23 free fermions in a decomino

· · · A ·
B C D E ·
F G · H I
· J · · ·

A to J are unit squares. Spinless fermions fill the lowest 23 levels λₙ of the continuum −∇² in their union, which has hard walls. Bound each level and the total energy. Which level is sin πx sin πy?

Bounds are rounded outwards (lower ones down, upper ones up). Gaps and percentages come from the printed bounds.

With area 10, the Li–Yau bound on the sum is 2π×23²/10 ≥ 332.3. Cutting the region into rectangles, and freeing each side that isn't entirely wall, lowers every level. A rectangle's levels are π² times the sum of (half-waves/length)² along x and y:

piece | size | hard on | levels/π²
A | 1×1 | left, right, top | 1 + (1/2)² = 5/4; 1 + (3/2)² = 13/4; too high: 2² + (1/2)² = 17/4
BCFG | 2×2 | left, top | (1/4)² + (1/4)² = 1/8; (1/4)² + (3/4)² = 5/8; (3/4)² + (1/4)² = 5/8; (3/4)² + (3/4)² = 9/8; (1/4)² + (5/4)² = 13/8; (5/4)² + (1/4)² = 13/8; (3/4)² + (5/4)² = 17/8; (5/4)² + (3/4)² = 17/8; (1/4)² + (7/4)² = 25/8; (5/4)² + (5/4)² = 25/8; (7/4)² + (1/4)² = 25/8; too high: (3/4)² + (7/4)² = 29/8
D | 1×1 | bottom, top | 0 + 1 = 1; 1 + 1 = 2; too high: 0 + 2² = 4
E | 1×1 | right | (1/2)² + 0 = 1/4; (1/2)² + 1 = 5/4; (3/2)² + 0 = 9/4; (3/2)² + 1 = 13/4; too high: (1/2)² + 2² = 17/4
HI | 2×1 | left, right, bottom | (1/2)² + (1/2)² = 1/2; 1 + (1/2)² = 5/4; (1/2)² + (3/2)² = 5/2; (3/2)² + (1/2)² = 5/2; 1 + (3/2)² = 13/4; too high: 2² + (1/2)² = 17/4
J | 1×1 | left, right, bottom | 1 + (1/2)² = 5/4; 1 + (3/2)² = 13/4; too high: 2² + (1/2)² = 17/4

Hard partitions raise every level:

piece | size | levels/π²
AE | 1×2 | 1 + (1/2)² = 5/4; 1 + 1 = 2; 1 + (3/2)² = 13/4; 2² + (1/2)² = 17/4; 1 + 2² = 5; 2² + 1 = 5; too high: 2² + (3/2)² = 25/4
BCFG | 2×2 | (1/2)² + (1/2)² = 1/2; (1/2)² + 1 = 5/4; 1 + (1/2)² = 5/4; 1 + 1 = 2; (1/2)² + (3/2)² = 5/2; (3/2)² + (1/2)² = 5/2; 1 + (3/2)² = 13/4; (3/2)² + 1 = 13/4; (1/2)² + 2² = 17/4; 2² + (1/2)² = 17/4; (3/2)² + (3/2)² = 9/2; 1 + 2² = 5; 2² + 1 = 5; too high: (3/2)² + 2² = 25/4
D, J | 1×1 | 1 + 1 = 2; 1 + 2² = 5; 2² + 1 = 5; too high: 2² + 2² = 8
HI | 2×1 | (1/2)² + 1 = 5/4; 1 + 1 = 2; (3/2)² + 1 = 13/4; (1/2)² + 2² = 17/4; 1 + 2² = 5; 2² + 1 = 5; too high: (3/2)² + 2² = 25/4

Crouzeix–Raviart levels μₙ on triangles of diameter at most h give 1/λₙ ≤ 1/μₙ + (0.1893h)² (Liu). This proves λ₂₇ ≥ 45.4, which lets the Lehmann–Goerisch method turn 26 piecewise polynomial Ritz functions into lower bounds. Level by level, there are four lower bounds and two upper ones:

n | ≥ cut | ≥ enclosing 5×4 box | ≥ Liu | ≥ Lehmann | ≤ Ritz | ≤ partitioned
1 | 1.23 | 1.01 | 4.46 | 4.4889 | 4.4890 | 4.94
2 | 2.46 | 2.19 | 7.59 | 7.6943 | 7.6945 | 12.34
3 | 4.93 | 2.86 | 9.95 | 10.0360 | 10.0361 | 12.34
4 | 6.16 | 4.04 | 10.40 | 10.4844 | 10.4845 | 12.34
5 | 6.16 | 4.16 | 10.95 | 11.0538 | 11.0539 | 12.34
6 | 9.86 | 5.94 | 13.99 | 14.0752 | 14.0753 | 19.74
7 | 11.10 | 6.02 | 14.86 | 14.9606 | 14.9607 | 19.74
8 | 12.33 | 6.93 | 15.64 | 15.7532 | 15.7533 | 19.74
9 | 12.33 | 7.13 | 17.92 | 18.0549 | 18.0550 | 19.74
10 | 12.33 | 8.78 | 19.60 | 19.7392 | 19.7393 | 19.74
11 | 12.33 | 9.10 | 21.86 | 22.0720 | 22.0721 | 24.68
12 | 16.03 | 10.26 | 23.07 | 23.3657 | 23.3659 | 24.68
13 | 16.03 | 10.48 | 25.12 | 25.4332 | 25.4334 | 32.08
14 | 19.73 | 11.44 | 25.87 | 26.1810 | 26.1812 | 32.08
15 | 20.97 | 11.86 | 28.57 | 28.8951 | 28.8955 | 32.08
16 | 20.97 | 12.33 | 30.13 | 30.5688 | 30.5693 | 32.08
17 | 22.20 | 13.42 | 30.81 | 31.2048 | 31.2054 | 41.95
18 | 24.67 | 14.82 | 34.29 | 34.8657 | 34.8669 | 41.95
19 | 24.67 | 15.42 | 34.82 | 35.4239 | 35.4251 | 41.95
20 | 30.84 | 15.81 | 36.17 | 36.8420 | 36.8436 | 41.95
21 | 30.84 | 16.18 | 38.39 | 39.1899 | 39.1937 | 44.42
22 | 30.84 | 16.67 | 39.21 | 40.0194 | 40.0248 | 49.35
23 | 32.07 | 17.00 | 40.43 | 41.2632 | 41.2693 | 49.35

Below, bracketing sums the cut and partitioned columns, and the finer Liu row and the last row sum theirs. The other rows are separate runs. Rows with a polynomial degree use Lehmann–Goerisch and Ritz, on meshes that are plain or graded towards the re-entrant corners. Liu's totals are compared with the last upper bound.

method | size | total ≥ | total ≤ | gap/upper | time
bracketing | 6 and 5 pieces | 381 | 642 | 41% | –
Liu, h = 0.35 | 440 edges | 450.6 | – | 17% | 70 ms
Liu, h = 0.088 | 7520 edges | 534.1 | – | 1.4% | 1.1 s
degree 2 | 121 functions | no bound, as Ritz value 26 is 48.95 | 580.2 | – | 9 ms
degree 3 | 301 functions | 474 | 546 | 13% | 40 ms
degree 3, graded | 811 functions | 510 | 544 | 6.3% | 80 ms
degree 5, graded | 3801 functions | 541.665 | 541.688 | 0.0042% | 0.4 s

The function sin πx sin πy vanishes on every grid line, so 2π² = 19.739… is an exact level. Only the enclosure of λ₁₀ contains it, so it is that level, and simple. It has 10 nodal domains, which is all that Courant's theorem allows.